A particle on a graph of five sites and six bonds with four leads

A particle hops with amplitude −1 along the bonds 1–2, 1–3, 2–3, 2–4, 3–4, 3–5, and along semi-infinite chains: one at site 4 and three at site 5. The graph's sites have energies ε, and the chains' sites 0. Is the bottom of the spectrum, E₀, a bound state below the band edge −2?
  (a) ε = (1, 0, 1, −1, 0)
  (b) ε = (0, 1, 1, 1, 0)
  (c) ε = (0, 0, 0, 0, 0)
  (d) ε = (0, 0, 0, 1, 1)

Bounds are rounded outwards (lower ones down, upper ones up). Percentages come from the rounded numbers as printed.

(a) No hopping is positive, so for any positive ψ, H minus the ratios Hψ/ψ is a sum of squares. The least ratio is therefore a lower bound, even if ψ is not normalizable. Let ψ change by a factor x with each step out along a chain, where the ratio is then −x − 1/x. With x = 5/12 and ψ = (11, 22, 20, 30, 13), Hψ on the graph is
  11 − 22 − 20 = −31, −11 − 20 − 30 = −61, 20 − 11 − 22 − 30 − 13 = −56, −30 − 22 − 20 − 25/2 = −169/2, −20 − 65/4 = −145/4
The least ratio is −31/11 there and −169/60 outside, so E₀ ≥ −31/11 ≥ −2.8182.

For an upper bound, take x = 2/5 and ψ = (3, 6, 5, 8, 3). A chain at site i has the amplitudes ψᵢx, ψᵢx², …, which add ψᵢ²x²/(1 − x²) to the squared norm and −2ψᵢ²x/(1 − x²) to the energy. Over the chains Σψᵢ² = 91, so ⟨H⟩ = [−2(18 + 15 + 30 + 48 + 40 + 15) + 9 + 25 − 64 − 91·(20/21)]/[143 + 91·(4/21)] = −1346/481 ≤ −2.7983. As that is below −2, the particle binds.

Hence −2.8182 ≤ E₀ ≤ −2.7983, a gap of 2.5% of the trial state's binding energy (2.7983 − 2 = 0.7983). Numerically (uncertified) E₀ ≈ −2.8031, so the lower bound has 76% of the slack.

(b) With x = 6/11 and ψ = (13, 13, 18, 11, 24), Hψ is
  −13 − 18 = −31, 13 − 13 − 18 − 11 = −29, 18 − 13 − 13 − 11 − 24 = −43, 11 − 13 − 18 − 6 = −26, −18 − 432/11 = −630/11
The least ratio is −43/18 there and −157/66 outside, so E₀ ≥ −43/18 ≥ −2.3889.

For an upper bound, take x = 1/2 and ψ = (5, 5, 7, 4, 9). Over the chains Σψᵢ² = 259, so ⟨H⟩ = [−2(25 + 35 + 35 + 20 + 28 + 63) + 25 + 49 + 16 − 259·(4/3)]/[196 + 259·(1/3)] = −26/11 ≤ −2.3636. As that is below −2, the particle binds.

Hence −2.3889 ≤ E₀ ≤ −2.3636, a gap of 7.0% of the trial state's binding energy (2.3636 − 2 = 0.3636). Numerically E₀ ≈ −2.3711, so the lower bound has 70% of the slack.

(c) With x = 3/7 and ψ = (16, 21, 25, 19, 16), Hψ is
  −21 − 25 = −46, −16 − 25 − 19 = −60, −16 − 21 − 19 − 16 = −72, −21 − 25 − 57/7 = −379/7, −25 − 144/7 = −319/7
The least ratio is −72/25 there and −58/21 outside, so E₀ ≥ −2.88.

For an upper bound, take x = 2/5 and ψ = (5, 7, 8, 6, 5). Over the chains Σψᵢ² = 111, so ⟨H⟩ = [−2(35 + 40 + 56 + 42 + 48 + 40) − 111·(20/21)]/[199 + 111·(4/21)] = −4394/1541 ≤ −2.8513. As that is below −2, the particle binds.

Hence −2.88 ≤ E₀ ≤ −2.8513, a gap of 3.4% of the trial state's binding energy (2.8513 − 2 = 0.8513). Numerically E₀ ≈ −2.8534, so the lower bound has 93% of the slack.

(d) With x = 5/11 and ψ = (18, 22, 25, 15, 11), Hψ is
  −22 − 25 = −47, −18 − 25 − 15 = −58, −18 − 22 − 15 − 11 = −66, 15 − 22 − 25 − 75/11 = −427/11, 11 − 25 − 15 = −29
The least ratio is −66/25 there and −146/55 outside, so E₀ ≥ −146/55 ≥ −2.6546.

For an upper bound, take x = 1/2 and ψ = (5, 6, 7, 4, 3). Over the chains Σψᵢ² = 43, so ⟨H⟩ = [−2(30 + 35 + 42 + 24 + 28 + 21) + 16 + 9 − 43·(4/3)]/[135 + 43·(1/3)] = −1177/448 ≤ −2.6272. As that is below −2, the particle binds.

Hence −2.6546 ≤ E₀ ≤ −2.6272, a gap of 4.4% of the trial state's binding energy (2.6272 − 2 = 0.6272). Numerically E₀ ≈ −2.6292, so the lower bound has 93% of the slack.